Temple's bound by hand for the lowest S level of charges −1, −1, +2 with masses 4, 1, ∞

Particles 1, 2 and 3 have charges −1, −1, +2 and masses 4, 1, ∞, and move in continuous space. With ħ = 1,
H = p₁²/8 + p₂²/2 − 2/r₁ − 2/r₂ + 1/r₁₂,
where r₁ and r₂ are measured from particle 3.
The S sector has L = 0 and even parity. Its continuum starts at E∞ = −8, the 1s energy of the pair (1, 3). Enclose its lowest level E₁ with a single exponential, relative to the binding energy B = E∞ − E₁.

Bounds are rounded outwards (lower ones down, upper ones up). Gaps and the final percentages come from the printed numbers.

The next level. Removing the positive term 1/r₁₂ lowers the first levels to −10 (1s1s), −8.5 (1s2s), −74/9 (1s3s) and −8.125 (1s4s). On 1s1s, 1s2s and 1s3s, r₁₂ has the matrix D ≈ [0.7795, −0.2734, −0.1187; −0.2734, 3.008, −0.9234; −0.1187, −0.9234, 6.753], and by Cauchy–Schwarz 1/r₁₂ is at least the operator that is D⁻¹ on them and 0 elsewhere (Bazley's projection). Adding D⁻¹ to their energies gives [−8.66364, 0.13431, 0.04186; 0.13431, −8.13949, 0.05166; 0.04186, 0.05166, −8.06634], with eigenvalues −8.6974, −8.1496 and −8.0225. 1s4s and the higher states stay put, so, rounding down, E₂ ≥ −8.15. With no level in between, (H − E₁)(H + 8.15) ≥ 0, which is Temple's E₁ ≥ ⟨H⟩ − σ²/(−8.15 − ⟨H⟩) for a state with ⟨H⟩ < −8.15 and variance σ².

An uncorrelated function. Take φ = exp(−8r₁ − 0.3r₂), with θᵢ the angle at particle i:
Hφ/φ = −8.045 − 1.7/r₂ + 1/r₁₂.
Here ⟨1/r₂⟩ = 0.3 and ⟨1/r₁₂⟩ ≈ 0.29923, so ⟨H⟩ ≈ −8.04500 − 0.51000 + 0.29923 = −8.25577, which rounds up to −8.2557. Also ⟨1/r₁₂²⟩ ≈ 0.17742, ⟨1/r₂²⟩ = 0.18 and ⟨1/(r₂r₁₂)⟩ = 5868/34445. The covariances of 1/r₂ and 1/r₁₂ are
[0.0900, 0.0806; 0.0806, 0.0879].
Weighted by the coefficients in Hφ/φ, the diagonal gives 0.2601 + 0.0879 and the cross terms −0.2740, so σ² ≈ 0.0740. Subtracting 0.0740/0.1057 gives −8.956 ≤ E₁ ≤ −8.2557.

For scale, a separate calculation with 91 Hylleraas terms gives −8.53585 ≤ E₁ ≤ −8.53547, whose upper end gives B ≈ 0.535. These are several choices of exp(−αr₁ − βr₂ + γr₁₂), some tuned on a coarse grid:
choice | α, β, γ | E₁ ≤ | σ² | E₁ ≥ | gap/B
hydrogenic | 8, 2, 0 | −8.144 | 2.86 | none, as ⟨H⟩ > −8.15 | –
tuned for ⟨H⟩ at γ = 0 | 8, 1.1, 0 | −8.5252 | 0.533 | −9.946 | 2.7
tuned for Temple at γ = 0 | 8, 0.3, 0 | −8.2557 | 0.0740 | −8.956 | 1.3
tuned for ⟨H⟩ | 8, 1.3, 0.2 | −8.5296 | 0.303 | −9.328 | 1.5
tuned for Temple | 8, 0.3, 0 | −8.2557 | 0.0740 | −8.956 | 1.3
exact cusps | 8, 2, 0.8 | −8.4646 | 0.794 | −10.99 | 4.7

One more term, ψ = (1 + t f) exp(−8r₁ − 0.3r₂), with t chosen for the lower bound:
f | t | E₁ ≤ | σ² | E₁ ≥ | gap/B
(r₁₂ − r₂) | 0.027 | −8.25586 | 0.07295 | −8.945 | 1.3
The table leaves out f = r₁₂, r₁₂², r₁r₂ cos θ₃, (r₁ − r₂)², r₁r₂, r₁, r₂ and r₂², each of which removes under 3% of the lower bound's error. For f = (r₁₂ − r₂), in Lehmann's form, E₁ ≥ −8.15 + ‖(H + 8.15)ψ‖²/⟨ψ|H + 8.15|ψ⟩ ≈ −8.15 − (0.08517 − 0.07351t + 1.370t²)/(0.1058 + 0.007920t − 0.1259t²), which at t = 0.027 is at least −8.945.

Measured from −8.53547, that function's upper bound is 52% of B higher and its lower bound 77% lower, against 270% without repulsion. Bazley's small matrix itself gives E₁ ≥ −8.698, which is 30% lower, and so beats every Temple bound from these one- and two-term functions.